Stability against breakup of charges (+4, −1, −1, −1, −1) of masses (3, 1, 1, 1, 1)

Five point charges move in continuous three-dimensional space, with H = Σ pᵢ²/2mᵢ + Σᵢ<ⱼ qᵢqⱼ/rᵢⱼ and ħ = 1. Particles 1 to 5 have charges +4, −1, −1, −1, −1 and masses 3, 1, 1, 1, 1. E is the bottom of the spectrum, at zero total momentum. No exclusion principle is imposed, as if identical particles were bosons or all had different internal states. Labels such as 12 name groups of particles. Is there a bound state, and by how much?

All bounds are rounded outwards (lower ones down, upper ones up). Percentages come from the printed numbers and, except the first trial function's, are rounded down.

By the HVZ theorem the continuum starts at the lowest breakup into two fragments. A trial energy proves binding only against lower bounds on those. A fragment with no attraction counts as 0, and a pair with attraction −g/r and ν = 1/mᵢ + 1/mⱼ has −g²/(2ν). Triples are bounded below by a verified local energy (Barta) or by their pairs, and quadruples by a splitting into triples. Upper bounds come from Gaussians or from their own breakups. Rounded outwards:
12, 13, 14, 15: g = 4, ν = 4/3, energy −6
123, 124, 125, 134, 135, 145: [−10.2991, −10.2796], at least 71% below its pair 12
1234, 1235, 1245, 1345: [−13.1523, −13.0354]

The breakups, up to symmetry, are:
fragments | their charges | energy
1234 + 5 | +1, −1 | [−13.1523, −13.0354]
123 + 45 | +2, −2 | [−10.2991, −10.2796]
234 + 15 | −3, +3 | −6
2345 + 1 | −4, +4 | 0
The lowest is 1234 + 5. If the lowest breakup has oppositely charged fragments, their 1/r tail binds them. Here every breakup is of that type. So the system is bound whatever a trial function gives.

A first trial function is exp(−Σ aᵢⱼrᵢⱼ²), with a₁₂ = a₁₃ = a₁₄ = a₁₅ = 1.4 and the rest zero. Its kinetic energy is (3/2)Σaν ≈ (3/2)(4 × 1.4 × 4/3) ≈ 11.20. Each ⟨1/r⟩ is √(8/(πΩ)), where Ω is the pair's resistance in a network of conductances aᵢⱼ: Ω₁₂ = Ω₁₃ = Ω₁₄ = Ω₁₅ = 0.7143, Ω₂₃ = Ω₂₄ = Ω₂₅ = Ω₃₄ = Ω₃₅ = Ω₄₅ = 1.429. The potential energy is −16 × 1.888 + 6 × 1.335 ≈ −22.20. The total, about −11.00, is 16% short of −13.1523.

Sums of such Gaussians, symmetrized and with every aᵢⱼ locally optimized as a random search adds terms, under a growing cap on their widths, give in ball arithmetic the upper bounds U. Margins are relative, and rounded down.
Gaussians | U | margin below −13.1523 | below −13.0354 (no proof) | seconds
1 | −13.36 | 1.57% | 2.49% | 0.03
4 | −14.41 | 9.56% | 10.5% | 0.2
12 | −14.49 | 10.1% | 11.1% | 1.2
35 | −14.5058 | 10.2% | 11.2% | 4.8
100 | −14.5065 | 10.2% | 11.2% | 19
300 | −14.5065 | 10.2% | 11.2% | 110

U first passes −13.1523 with one Gaussian. The system is bound, by at least 1.35. A separate splitting of H into triples gives E ≥ −14.900, so the binding energy is at most 1.87.

In the last trial state (⟨1/r⟩ is rounded so as to raise the energy, and ⟨r⟩ is uncertified):
pairs | qᵢqⱼ | ⟨1/r⟩ | ⟨r⟩ | ⟨r⟩ of the pair alone
12, 13, 14, 15 | −4 | 2.3294 | 0.695 | 0.500
23, 24, 25, 34, 35, 45 | +1 | 1.3763 | 1.01 | –